Building a superpotential for the Lennard-Jones (8,4) potential, one function at a time

In the continuum in three dimensions, H = −∇² + V(r) (ħ = 1, mass ½), with V(r) = 1000(1/r⁸ − 2/r⁴). Bound the lowest level E with ℓ = 0 and with ℓ = 1 by factorizing H. Errors are relative to the binding energy.

Bounds are rounded outwards (lower ones down, upper ones up). Errors come from the printed numbers, unless stated otherwise; those marked "under" are worst cases, rounded up.

For ℓ = 0 and any φ(r), let A = d/dr − 1/r + φ. On reduced radial functions H = A†A + L, where L = V + φ′ + 2φ/r − φ², so E ≥ inf L (Barta), as A†A ≥ 0. If the solution of Au = 0 has a finite norm and energy, it gives the upper bound ⟨L⟩. Maximizing inf L is a convex problem. Of 30 candidate terms, each step adds the one that does best and can be rounded and proved close to its optimum in interval arithmetic, with near ties going to the shorter formula. A few of the others, picked by rank, are compared with it, using unrounded and uncertified optima. The tables give each step's bounds, L at a few radii, and the time to round and prove the lower bound. Errors are measured from the middle of the node count's interval.

1. Alone, r e^(−4r²) leaves an error of 13%. Using r/√(25 + r²) instead would make it about the same, and using r/(25 + r²) instead would make it about the same. With φ = −127r e^(−4r²), L = 1000/r⁸ − 2000/r⁴ − 381e^(−4r²) + 1016r²e^(−4r²) − 16129r²e^(−8r²) ≥ −994, tightest at r ≈ 1.0.
2. Adding r/(4 + r²) removes 97% of the error. That gain would be 99.8% as large with r e^(−0.5r), 98% with e^(−0.2r) and 85% with 1/r⁴. With φ = −910r e^(−4r²) + 75.6r/(4 + r²), L = 1000/r⁸ − 2000/r⁴ + 226.8/(4 + r²) − 5866.56r²/(4 + r²)² − 2730e^(−4r²) + 7280r²e^(−4r²) + 137592r²e^(−4r²)/(4 + r²) − 828100r²e^(−8r²) ≥ −881.8, tightest at r ≈ 0.91 and 1.1.
3. Adding 1/r⁴ removes 78% of the error. That gain would be 89% as large with e^(−5r), 65% with 1/(2 + r) and 38% with r e^(−0.04r²). With φ = −321r e^(−4r²) + 111.5r/(4 + r²) − 17.865/r⁴, L = 680.841775/r⁸ + 35.73/r⁵ − 2000/r⁴ + 3983.895/(r³(4 + r²)) + 334.5/(4 + r²) − 12655.25r²/(4 + r²)² − 11469.33e^(−4r²)/r³ − 963e^(−4r²) + 2568r²e^(−4r²) + 71583r²e^(−4r²)/(4 + r²) − 103041r²e^(−8r²) ≥ −879.2, tightest at r ≈ 0.97 and 1.1.
4. Adding r/(0.25 + r²) removes 95% of the error. That gain would be 102% as large with e^(−2r) (which couldn't be rounded and proved close to its optimum). With φ = 10r e^(−4r²) + 82.3r/(4 + r²) − 31.546/r⁴ + 16.766r/(0.25 + r²), φ′ = (10 − 80r²)e^(−4r²) − 82.3(2 + r)(r − 2)/(4 + r²)² + 126.184/r⁵ − 67.064(1 + 2r)(2r − 1)/(1 + 4r²)² and L ≥ −878.486, tightest at r ≈ 1.1.
5. Adding r e^(−0.2r) removes 99% of the error. That gain would be 101% as large with r/√(0.04 + r²) (which couldn't be rounded and proved close to its optimum). With φ = −1.3r e^(−4r²) + 38.3r/(4 + r²) − 31.4507/r⁴ + 19.3542r/(0.25 + r²) + 8.35568r e^(−0.2r), φ′ = 1.3(8r² − 1)e^(−4r²) − 38.3(2 + r)(r − 2)/(4 + r²)² + 125.8028/r⁵ − 77.4168(1 + 2r)(2r − 1)/(1 + 4r²)² + 1.671136(5 − r)e^(−0.2r) and L ≥ −878.45234, tightest at r ≈ 1.0.

A validated node count gives −878.452045 < E < −878.452044.
step | lower | error | upper | error | L(0.9) | L(0.96) | L(1) | L(1.1) | time
1 | −994 | 13% | u ∉ L² | – | −728 | −964 | −994 | −894 | 20 ms
2 | −881.8 | 0.38% | ∞ | – | −880.9 | −879.6 | −879.7 | −879.4 | 60 ms
3 | −879.2 | 0.085% | −878.435 | 0.0019% | −871.87 | −879.17 | −878.98 | −879.17 | 90 ms
4 | −878.486 | 0.0039% | −878.452011 | 3.8×10⁻⁶% | −878.327 | −878.481 | −878.470 | −878.485 | 0.2 s
5 | −878.45234 | 0.000034% | −878.4520447 | under 8×10⁻⁸% | −878.45190 | −878.45214 | −878.45229 | −878.45213 | 0.3 s

Refitting without one term multiplies the final unrounded error by 4.9 (r e^(−4r²)), 3900 (r/(4 + r²)), 6800 (1/r⁴), 1500 (r/(0.25 + r²)) and 130 (r e^(−0.2r)). At step 3 the dual optimum (uncertified), the lowest-energy distribution that these terms can't rule out, puts probabilities 0.5165 and 0.4835 at r ≈ 0.9652 and 1.102. Its ⟨r⟩ ≈ 1.03 and ⟨V⟩ ≈ −938 compare with the true 1.03 and −937.

For ℓ = 1, L = V + φ′ + 4φ/r − φ².

1. Alone, a constant leaves an error of 14%. Using r/√(25 + r²) instead would make it about the same, and using r/(25 + r²) instead would make it about the same. With φ = 2, L = 1000/r⁸ − 2000/r⁴ + 8/r − 4 ≥ −997, tightest at r ≈ 1.0.
2. Adding e^(−5r) removes 99% of the error. That gain would be 97% as large with r e^(−4r²). With φ = 24.57 − 3720e^(−5r), L = 1000/r⁸ − 2000/r⁴ + 98.28/r − 603.6849 − 14880e^(−5r)/r + 201400.8e^(−5r) − 13838400e^(−10r) ≥ −877.37, tightest at r ≈ 1.1.
3. Adding 1/r⁴ removes 80% of the error. That gain would be 26% as large with r e^(−4r²). With φ = 29.6 − 772e^(−5r) − 24.896/r⁴, L = 380.189184/r⁸ − 526.1568/r⁴ + 118.4/r − 876.16 − 38439.424e^(−5r)/r⁴ − 3088e^(−5r)/r + 49562.4e^(−5r) − 595984e^(−10r) ≥ −876.71, tightest at r ≈ 0.96 and 1.1.

A validated node count gives −876.547494 < E < −876.547493.
step | lower | error | upper | error | L(0.9) | L(0.96) | L(1) | L(1.1) | time
1 | −997 | 14% | ∞ | – | −720 | −964 | −996 | −896 | 20 ms
2 | −877.37 | 0.094% | ∞ | – | −873.85 | −877.19 | −876.90 | −877.19 | 50 ms
3 | −876.71 | 0.019% | −876.54682 | 0.000077% | −875.28 | −876.70 | −876.65 | −876.71 | 80 ms

At step 2 the dual optimum (uncertified), the lowest-energy distribution that these terms can't rule out, puts probabilities 0.31 and 0.69 at r ≈ 0.941 and 1.07. Its ⟨r⟩ ≈ 1.03 and ⟨V⟩ ≈ −938 compare with the true 1.03 and −937.

These factorizations alone put the excitation energy between 1.74 and 1.91.